Closed-walk bounds for the Kitaev model on a modulated honeycomb lattice, K = (3, 2, 1)

Spins 1/2, with their three Pauli matrices Γ, sit on an infinite honeycomb lattice with a periodic pattern of couplings. Its 2D cell has four sites (A1, A2, B1, B2), and A2(−1,0) is A2 shifted by (−1,0) cells. Each cell's six bonds form three symmetry classes:
class 1, K₁ = 3: A1–A2, A1–A2(−1,0) (making chains)
class 2, K₂ = 2: B1–B2, B1–B2(−1,0) (making chains)
class 3, K₃ = 1: A1–B1, A2–B2(0,1) (making dimers)
A site uses a different Γ for each of its bonds in H = Σ K ΓᵢΓⱼ. Bound the ground-state energy per site, e, without assuming a flux sector.

Bounds are rounded outwards (lower ones down, upper ones up), and any percentage after “over” down. Gaps come from the printed bounds.

Kitaev's mapping turns H into free Majorana fermions with conserved bond signs uᵢⱼ = −uⱼᵢ = ±1. For the best signs, e = −⟨|ε|⟩/2, averaged over the eigenvalues ε of Mᵢⱼ = iKuᵢⱼ. Row sums show |ε| ≤ 7. The moments μₙ = ⟨εⁿ⟩ count closed walks, and odd loops cancel against their reverses. Let w₁, w₂, w₃, w₄ be the mean product of iu around these loops, from −1 (π flux) to 1:
w₁: A1–A2–A1(1,0)–B1(1,0)–B2–B1, two hexagons a cell
w₂: A1–A2–A1(1,0)–A2(1,0)–A1(2,0)–B1(2,0)–B2(1,0)–B1(1,0)–B2–B1, two decagons a cell
w₃: A1–A2–A1(1,0)–B1(1,0)–B2(1,0)–A2(1,−1)–A1(1,−1)–A2(0,−1)–B2–B1, two decagons a cell
w₄: A1–B1–B2–B1(1,0)–A1(1,0)–A2–B2(0,1)–B1(0,1)–B2(−1,1)–A2(−1,0), two decagons a cell
With ΣK² = 19 at A1 and 9 at B1,
  μ₂ = 14
  μ₄ = 344
  μ₆ = 10226 + 216w₁
  μ₈ = 332832 + 16128w₁
  μ₁₀ = 11364294 + 856440w₁ + 12960w₂ + 3240w₃ + 1440w₄

Cauchy–Schwarz gives e ≥ −√μ₂/2 ≥ −1.8709. An even polynomial that touches t = |ε| from above at 5/2 and 11/2 uses more:
  940775 + 242124t² − 5552t⁴ + 64t⁶ − 901120t = (2t − 5)²(2t − 11)²(311 + 64t + 4t²) ≥ 0.
Averaging gives 901120⟨|ε|⟩ ≤ 3075087 + 13824w₁, which is at most 3088911, at w₁ = 1. So e ≥ −3088911/1802240 > −1.7140.

For a trial sector, take u = 1 along each bond as listed, but −1 on A1–A2 and B1–B2(−1,0), repeated in every cell. Then w₁ = 1, w₂ = 1, w₃ = 1 and w₄ = 1, and this sector has μ₄ = 344 and μ₆ = 10442. Hölder's inequality gives e ≤ −√(μ₂³/μ₄)/2 ≤ −1.4121, and polynomials under |ε| of degree 8, 12, 16 and 60 give −1.5833, −1.6216, −1.6417 and −1.6656. An uncertified band sum is −1.6665.

Any even polynomial above |ε| on [0, 7] bounds e from below once every loop is given its worst flux. A linear program picks one of each degree, and Sturm's theorem checks it. The last two columns describe the uncertified optimum, and like the gap they use the loop relations.
degree | loop types | e ≥ | with loop relations | relative gap to −1.6656 | touches at t | w₁, w₂, w₃, w₄
2 | 0 | −1.8709 | −1.8709 | 12% | 3.7 | –
4 | 0 | −1.7718 | −1.7718 | 6.4% | 3.1, 7.0 | –
6 | 1 | −1.7131 | −1.7131 | 2.9% | 2.4, 5.7 | 1
8 | 1 | −1.7011 | −1.7011 | 2.1% | 2.2, 5.3, 7.0 | 1
10 | 4 | −1.6837 | −1.6837 | 1.1% | 1.7, 4.0, 6.1 | 1, 1, 1, 1
12 | 6 | −1.6799 | −1.6797 | 0.85% | 1.6, 3.8, 5.9, 7.0 | 1, 1, 1, 1
14 | 17 | −1.6751 | −1.6746 | 0.54% | 1.4, 3.4, 5.2, 6.2 | 1, 1, 1, 1
16 | 29 | −1.6742 | −1.6732 | 0.46% | 1.3, 3.3, 4.9, 6.1, 7.0 | 1, 1, 1, 1
18 | 87 | −1.6728 | −1.6711 | 0.33% | 1.2, 2.9, 4.2, 5.6, 6.2 | 1, 1, 1, 1
The 6436 loop relations at degree 18 are among the linear inequalities that follow when two loops' signs fix that of a third.

The best lower bound is the table's entry for degree 18 with loop relations, from a separate polynomial that isn't printed. So −1.6711 ≤ e ≤ −1.6656. At degree 18 with the loop relations, w₁ ≤ 0.57 would force e ≥ −1.6654, so over 78% of those hexagons have zero flux; and w₂ ≤ 0.45 would force e ≥ −1.6654, so over 72% of those decagons have zero flux; and w₃ ≤ 0.18 would force e ≥ −1.6654, so over 59% of those decagons have zero flux. Only w₁, w₂ and w₃ were tested in this way.